A donor in a parabolic well and a perpendicular magnetic field

The confinement has ω_z = 2, and B = 1 lies along z. In effective atomic units and without spin, H = ½(p + A)² + 2z² − 1/r, with A = (−½y, ½x, 0). Enclose E, the lowest level with L_z = m = 0 and odd parity under z → −z, in the 3D continuum.

Bounds, including intermediate ones, are rounded outwards (lower ones down, upper ones up). Gaps and percentages come from the printed numbers.

In this sector H = H₀ − 1/r with H₀ = ½p² + 0.125ρ² + 2z², where ρ² = x² + y². Its transverse frequency is 0.5. Its spectrum in the sector starts at E₀ = 0.5 + 1.5·2 = 3.5.

Dropping the harmonic terms leaves the Coulomb level n = 2, so E ≥ −1/8. By the diamagnetic inequality in the half-space z > 0, 0.115(p + A)² − 1/r ≥ −0.125/0.23. The rest of H is at least 3.0174, so E ≥ 2.4739. Giving 0.12p² to the attraction puts its level n = 2 at −0.125/0.24. Then H₀ − 0.12p² starts at 3.5·√0.76 ≥ 3.0512. Together, E ≥ 2.5303. From above, the trial function r e^(−λr) with nℓ = 2p has ⟨H⟩ = 0.5λ² − 0.5λ + 9.375/λ², and λ = 2.2 gives E ≤ 3.2570.

To prove E ≥ ε, show that H − ε has no negative eigenvalue. For a share t of the kinetic energy, write H − ε = [t(p² + λ²)/2 − 1/r] + W. The bracket is diagonal in the Sturmians, which are Coulomb functions with the common exponent λ and ⟨1/r⟩ = 1. Its entries are tλn − 1, with n = radial nodes + ℓ + 1, so only the first few are negative. If W ≥ 0, then W ≥ WP(PWP)⁻¹PW for any projector P (Aronszajn), and with P on a few Sturmians that leaves a finite matrix. For one function φ, with w = ⟨s, Wφ⟩ on each Sturmian s, the determinant changes sign, so that one negative eigenvalue is lifted, if ⟨φ, Wφ⟩ + Σw²/(tλn − 1) < 0. Sturmians left out of a table have w = 0.

Take t = 0.177, λ = 2.5 and ε = 2.622. Then H₀ − 0.0885p² starts at 3.5·√0.823 ≥ 3.17517. That is at least ε + tλ²/2 = 3.175125, so W ≥ 0. For the single Sturmian φ with nℓ = 2p,
  Wφ = [4.115/r − 5.747 + 0.125ρ² + 2z²]φ.
The table has each operator's element between s and φ at λ = 1. By scaling, w is their sum with the weights −5.747/2.5 = −2.2988, 0.125/2.5³ = 0.008 and 2/2.5³ = 0.128, plus 4.115 for s = φ.
s (nℓ) | overlap | ρ² | z² | w | tλn − 1 | w²/(tλn − 1)
2p | 2 | 6 | 9 | 0.7174 | −0.115 | −4.475
3p | −1 | −9 | −27/2 | 0.4988 | 0.3275 | 0.7597
4p | 0 | 9√10/5 | 27√10/10 | 1.138 | 0.77 | 1.682
4f | 0 | −12√10/5 | 12√10/5 | 0.9107 | 0.77 | 1.077
5p | 0 | −3√5/5 | −9√5/10 | −0.2683 | 1.2125 | 0.05937
5f | 0 | 6√5/5 | −6√5/5 | −0.3220 | 1.2125 | 0.08551
The last column and ⟨φ, Wφ⟩ = 0.7174 add up to −0.094 < 0. That lifts the bracket's only negative entry, so E ≥ 2.622.

A mixture φ = Σ c·s does better, at t = 0.17, λ = 2.5 and ε = 2.641. Then H₀ − 0.085p² starts at 3.5·√0.83 ≥ 3.1886. That covers ε + tλ²/2 = 3.17225. With ⟨X⟩ for ⟨s, Xφ⟩ at λ = 2.5,
  w = ⟨s, Wφ⟩ = 2.075·n·c − 5.766⟨1⟩ + 0.125⟨ρ²⟩ + 2⟨z²⟩.
s (nℓ) | c | ⟨1⟩ | ⟨ρ²⟩ | ⟨z²⟩ | w | tλn − 1 | w²/(tλn − 1)
2p | 15 | 12.80 | 7.033 | 9.336 | 7.996 | −0.15 | −426.2
3p | −2 | −7.7675 | −11.105 | −13.621 | 3.707 | 0.275 | 49.97
4p | −1 | −0.3351 | 6.803 | 6.365 | 7.213 | 0.7 | 74.32
4f | −1 | −1.600 | −10.99 | 5.235 | 10.02 | 0.7 | 143.4
5p | 0 | 0.84853 | −0.36192 | 2.1724 | −0.5931 | 1.125 | 0.31
5f | 0 | 0.56569 | 4.9802 | 1.1292 | −0.3808 | 1.125 | 0.13
6p | 0 | 0 | −1.290 | −2.962 | −6.085 | 1.55 | 23.89
6f | 0 | 0 | 0.1674 | −3.047 | −6.073 | 1.55 | 23.79
6h | 0 | 0 | 2.1636 | −2.1636 | −4.057 | 1.55 | 10.62
7p | 0 | 0 | 0.3894 | 0.7464 | 1.541 | 1.975 | 1.202
7f | 0 | 0 | −0.3739 | 0.8997 | 1.753 | 1.975 | 1.556
7h | 0 | 0 | −0.6246 | 0.6246 | 1.171 | 1.975 | 0.69
Here Σ cw = 95.29 and the last column sums to −96.32. Their total is negative, so E ≥ 2.641.

Now P takes all Sturmians with n ≤ N. The upper bound is Rayleigh–Ritz's in the same shells, with its own λ, and both are checked in interval arithmetic.
N | functions | λ | t | lower | upper | gap/binding | seconds, given λ
2 | 1 | 2.6 | 0.168 | 2.622 | 3.26 | 0.78 | 0.02
3 | 2 | 3.5 | 0.109 | 2.636 | 3.04 | 0.49 | 0.03
4 | 4 | 2.8 | 0.146 | 2.660 | 2.774 | 0.14 | 0.03
6 | 9 | 2.8 | 0.1444 | 2.6712 | 2.694 | 0.028 | 0.03
8 | 16 | 4 | 0.0842 | 2.6758 | 2.6813 | 0.0067 | 0.02
11 | 30 | 4 | 0.08408 | 2.676904 | 2.67721 | 3.7e-4 | 0.05
15 | 56 | 5 | 0.05765 | 2.6769657 | 2.6769738 | 9.8e-6 | 0.08
21 | 110 | 5 | 0.05765 | 2.67696939 | 2.67696953 | 1.7e-7 | 0.1
The binding energy obeys 0.82303047 ≤ E₀ − E ≤ 0.82303061, and relative gaps use its lower end. The earlier lower bounds fall short of the best upper one by 340% (free atom), 25% (diamagnetic inequality), 18% (shared kinetic energy), 6.7% (one-function projection) and 4.4% (mixture).

Keeping only the lowest angular momenta, at N = 11 and the same λ, with t searched afresh:
max ℓ | its weight in ψ at N = 21 (uncertified) | lower | upper
1 | 0.8672 | 2.644 | 2.97
3 | 0.1177 | 2.6731 | 2.730
5 | 0.0134 | 2.67650 | 2.6860
7 | 0.0015 | 2.67689 | 2.6784

The best Ritz function's moments (uncertified), with the first trial's in brackets, are ⟨1/r⟩ ≈ 0.892 (1.10), ⟨ρ²⟩ ≈ 1.29 (0.620) and ⟨z²⟩ ≈ 0.700 (0.930).

Varying B:
B | E₀ | binding at least | at most
0.35 | 3.175 | 0.67063 | 0.67065
0.7 | 3.35 | 0.76355 | 0.76356
1 | 3.5 | 0.82303 | 0.82304
1.4 | 3.7 | 0.88516 | 0.88524

The sector's lowest level of H + gρ² is concave in g, and its slope is the mean ⟨ρ²⟩. So the chords between lower bounds at ±g and E ≤ 2.67696953 enclose that mean.
g | lower at g | lower at −g | mean ≥ | ≤
0.04 | 2.72641782 | 2.62233604 | 1.23 | 1.37
0.004 | 2.68211813 | 2.67176976 | 1.287 | 1.300
0.0004 | 2.67748651 | 2.67645173 | 1.2924 | 1.2945
The magnetic moment is −dE/dB = −0.25⟨ρ²⟩, so it lies between −0.32363 and −0.32310.